Ground state of a quantum tree with one Dirichlet end

The wires are AB, BC, BE, CF, FG, FO of length 1; CD of length 3. On each, the Hamiltonian is −d²/dx². At an end marked O, ψ = 0. At the vertices A to G, ψ is continuous and its outgoing slopes add up to zero. Bound the lowest level λ₁.

Bounds are rounded outwards (lower ones down, upper ones up), and the tabulated energies are rounded up. Gaps come from the printed bounds.

The total length is 9, and cutting AB, BC, BE, CD, CF, FG or FO would isolate a part from O, so rearrangement onto an interval with one free end gives λ₁ ≥ π²/324 ≥ 0.0304.

The torsion function w solves −w″ = 1. Its vertex values, named after the vertices, obey Σ(own − neighbour's)/ℓ = Σℓ/2, summed over a vertex's wires, of lengths ℓ:

2A − 2B = 1
−2A + 6B − 2C − 2E = 3
−6B + 14C − 2D − 6F = 15
−2C + 2D = 9
−2B + 2E = 1
−2C + 6F − 2G = 3
−2F + 2G = 1

So (A, B, C, D, E, F, G) = (36, 35, 30, 39, 36, 17, 18)/2.

wire | ℓ | w, with x from the first end | maximum | ∫w | ∫w²
AB | 1 | 18 − x²/2 | 18 at A | 107/6 | 318.1
BC | 1 | 35/2 − 2x − x²/2 | 35/2 at B | 49/3 | 267.3
BE | 1 | 35/2 + x − x²/2 | 18 at E | 107/6 | 318.1
CD | 3 | 15 + 3x − x²/2 | 39/2 at D | 54 | 977.4
CF | 1 | 15 − 6x − x²/2 | 15 at C | 71/6 | 143.6
FG | 1 | 17/2 + x − x²/2 | 9 at G | 53/6 | 78.1
FO | 1 | 17/2 − 8x − x²/2 | 17/2 at F | 13/3 | 24.8

For a positive function, the least value of −w″/w is a lower bound (Barta), so λ₁ ≥ 1/max w ≥ 0.05128. As a trial state, w gives λ₁ ≤ ∫w/∫w² ≈ 131.0/2127, at most 0.06159.

A bound on λ₂ comes from the trace of the Green function. Between vertices it is the inverse R of the conductance matrix, and R has the lower triangle

A: 4
B: 3 3
C: 2 2 2
D: 2 2 2 5
E: 3 3 2 2 4
F: 1 1 1 1 1 1
G: 1 1 1 1 1 1 2

Setting ψ = 0 at all vertices lowers no level, and reduces Σ1/λₙ by T = Σℓ(Rᵤᵤ + Rᵤᵥ + Rᵥᵥ)/3 = (10 + 7 + 10 + 27 + 4 + 4 + 1)/3 = 21. It leaves the lowest levels π²/9 and 4π²/9. So 1/λ₁ ≤ T + 9/π², or λ₁ ≥ 0.04563, and 1/λ₂ ≤ T + (45/4)/π² − 1/0.06159, or λ₂ ≥ 0.169.

With more digits, the energy of w is 131.00/2127.2 ≈ 0.061583, and its variance is 9/2127.2 − 0.061583² ≈ 0.000438. Temple's bound is 0.061583 − 0.000438/(0.169 − 0.061583), so λ₁ ≥ 0.05750, above Barta's 0.05128. Each further step solves −v″ = w and replaces w by v. The table gives its energy and variance, and Temple's bound both with λ₂ ≥ 0.169 and with λ₂ ≥ 0.314, which an exact count of levels proves.

step | upper | variance | lower, with 0.169 | with 0.314 | smaller gap/upper | time so far
1 | 0.061584 | 0.000438 | 0.05750 | 0.05984 | 2.8% | <1 ms
2 | 0.06116667 | 2.02×10⁻⁶ | 0.0611479 | 0.0611586 | 0.013% | 1 ms
3 | 0.0611629916 | 2.37×10⁻⁸ | 0.061162771 | 0.061162897 | 0.00015% | 2 ms